The scattering length of the finite-range potential r²(1 − r²)² in the s wave, bounded by its Born series

In the continuum in three dimensions, H = −∇² + g v(r) (ħ = 1, mass ½), with v(r) = r²(1 − r²)² for r < 1 and v = 0 beyond. At zero energy and ℓ = 0 the radial function R approaches 1 − a/r. How tightly do N Born terms confine a at g = 300 and g = −25, and what changes with ℓ = 1?

Bounds are rounded outwards (lower ones down, upper ones up), as is the limit on the eigenvalues x, but coefficients in formulas go to the nearest. Percentages, except shares of μ, come from the printed numbers.

Expand R = Σ(−g)ⁿfₙ from the free solution f₀ = 1. Later orders are bounded and solve −fₙ₊₁″ − 2fₙ₊₁′/r = v fₙ with fₙ₊₁′(1) = −fₙ₊₁(1). Then a = m₀g − m₁g² + m₂g³ − …, with mₙ = fₙ₊₁(1).

v f₀ = r² − 2r⁴ + r⁶
f₁ = 1/24 − r⁴/20 + r⁶/21 − r⁸/72
m₀ = 8/315 ≈ 0.02539683
v f₁ = r²/24 − r⁴/12 − r⁶/120 + 31r⁸/210 − 401r¹⁰/2520 + 19r¹²/252 − r¹⁴/72
f₂ = 6371/4233600 − r⁴/480 + r⁶/504 + r⁸/8640 − 31r¹⁰/23100 + 401r¹²/393120 − 19r¹⁴/52920 + r¹⁶/19584
m₁ = 2048/2297295 ≈ 0.0008914832
m₂ ≈ 0.00003165615, m₃ ≈ 1.125020×10⁻⁶, m₄ ≈ 3.998441×10⁻⁸, m₅ ≈ 1.421097×10⁻⁹, m₆ ≈ 5.050761×10⁻¹¹

These are moments of a positive measure μ on the eigenvalues x of the Birman–Schwinger kernel K = √v (−∇²)⁻¹ √v, and a = ∫ g dμ/(1 + gx). Here Tr K = 1/24 ≈ 0.041667 and Tr K² = 337/264600 ≈ 0.0012736, which exceeds each x², so 0 < x < 1/28. For g > −28, Jensen's inequality for dμ shows that (8g/315)/(1 + 256g/7293) is below a for repulsion and above it for attraction. For x dμ it gives a ≤ 8g/315 − (2048g²/2297295)/(1 + 0.0355095g). For (1 − 28x)dμ, whose mean is (m₁ − 28m₂)/(m₀ − 28m₁) ≈ 0.0117415, it gives a ≥ 0.000648496g/(1 + 0.0117415g) + 0.0247483g/(1 + g/28). With m₀m₂ − m₁² ≈ 9.2234×10⁻⁹, m₀m₃ − m₁m₂ ≈ 3.5100×10⁻¹⁰ and m₁m₃ − m₂² ≈ 8.2430×10⁻¹³, the two-point Gauss rule sharpens the first formula to (8g/315 + 0.0000750072g²)/(1 + 0.0380556g + 0.0000893712g²). Decimals are shown rounded, while these formulas, the Born sums and the bounds use unrounded ones. The tables use such rules for N moments, fixing nodes at the ends of the range as needed (Radau, Lobatto), and gaps are relative to a as found by direct integration.

At g = 300 the series diverges, its radius being below m₀/m₁ ≈ 28.49:
N | Born sum | lower | upper | gap
1 | 7.619 | 0.650 | 7.62 | 990%
2 | −72.61 | 0.660 | 0.770 | 16%
3 | 782.1 | 0.676 | 0.734 | 8.2%
4 | −8331 | 0.7023 | 0.729 | 3.8%
5 | 88830 | 0.7024 | 0.70400 | 0.23%
6 | −947100 | 0.703688 | 0.70397 | 0.040%
7 | 1.010×10⁷ | 0.703689 | 0.7037033 | 0.0020%
Direct integration (uncertified) gives 0.7037018, so the upper bound has 95% of the slack at N = 4. The hard sphere's a ≤ 1 beats the upper bound up to N = 1.

At g = −25 the sector has no bound state, since 25 < 28:
N | Born sum | lower | upper | gap
1 | −0.6349 | −5.93 | −0.63 | 94%
2 | −1.192 | −5.84 | −5.18 | 12%
3 | −1.687 | −5.80 | −5.598 | 3.6%
4 | −2.126 | −5.724 | −5.62891 | 1.7%
5 | −2.517 | −5.6315 | −5.6291877 | 0.041%
6 | −2.864 | −5.629240 | −5.629193404 | 0.00083%
Direct integration (uncertified) gives −5.629193435, so the four-term sum misses by 62% and the Gauss rule by 0.0050%.

With ℓ = 1, R approaches r − a/r², R/r = Σ(−g)ⁿfₙ, f₀ = 1 and −fₙ₊₁″ − 4fₙ₊₁′/r = v fₙ with fₙ₊₁′(1) = −3fₙ₊₁(1):
v f₀ = r² − 2r⁴ + r⁶
f₁ = 1/72 − r⁴/28 + r⁶/27 − r⁸/88
m₀ = 8/2079 ≈ 0.003848004
v f₁ = r²/72 − r⁴/36 − 11r⁶/504 + 41r⁸/378 − 2015r¹⁰/16632 + 71r¹²/1188 − r¹⁴/88
f₂ = 1691/11975040 − r⁴/2016 + r⁶/1944 + r⁸/4032 − 41r¹⁰/49140 + 403r¹²/598752 − 71r¹⁴/282744 + r¹⁶/26752
m₁ = 2560/78567489 ≈ 0.00003258345
m₂ ≈ 2.955454×10⁻⁷, m₃ ≈ 2.711872×10⁻⁹
Now Tr K = 1/72 ≈ 0.013889 and Tr K² = 67/748440 ≈ 0.000089520, so 0 < x < 1/105. For g > −105, 0.000690151g/(1 + 34688g/9542907) + 0.00315785g/(1 + g/105) ≤ a ≤ 8g/2079 − (2560g²/78567489)/(1 + 1549g/170775). At g = 300 that is 0.3446 ≤ a ≤ 0.367, around the integrated 0.35446, a gap of 6.3% instead of 8.2%. The Gauss rule (8g/2079 + 8.42293×10⁻⁶ g²)/(1 + 0.0106565g + 0.0000134307g²) gives a ≥ 0.35378. Numerically, the largest x is 1/108.7 instead of 1/28.14, and its share of μ 90% instead of 99%.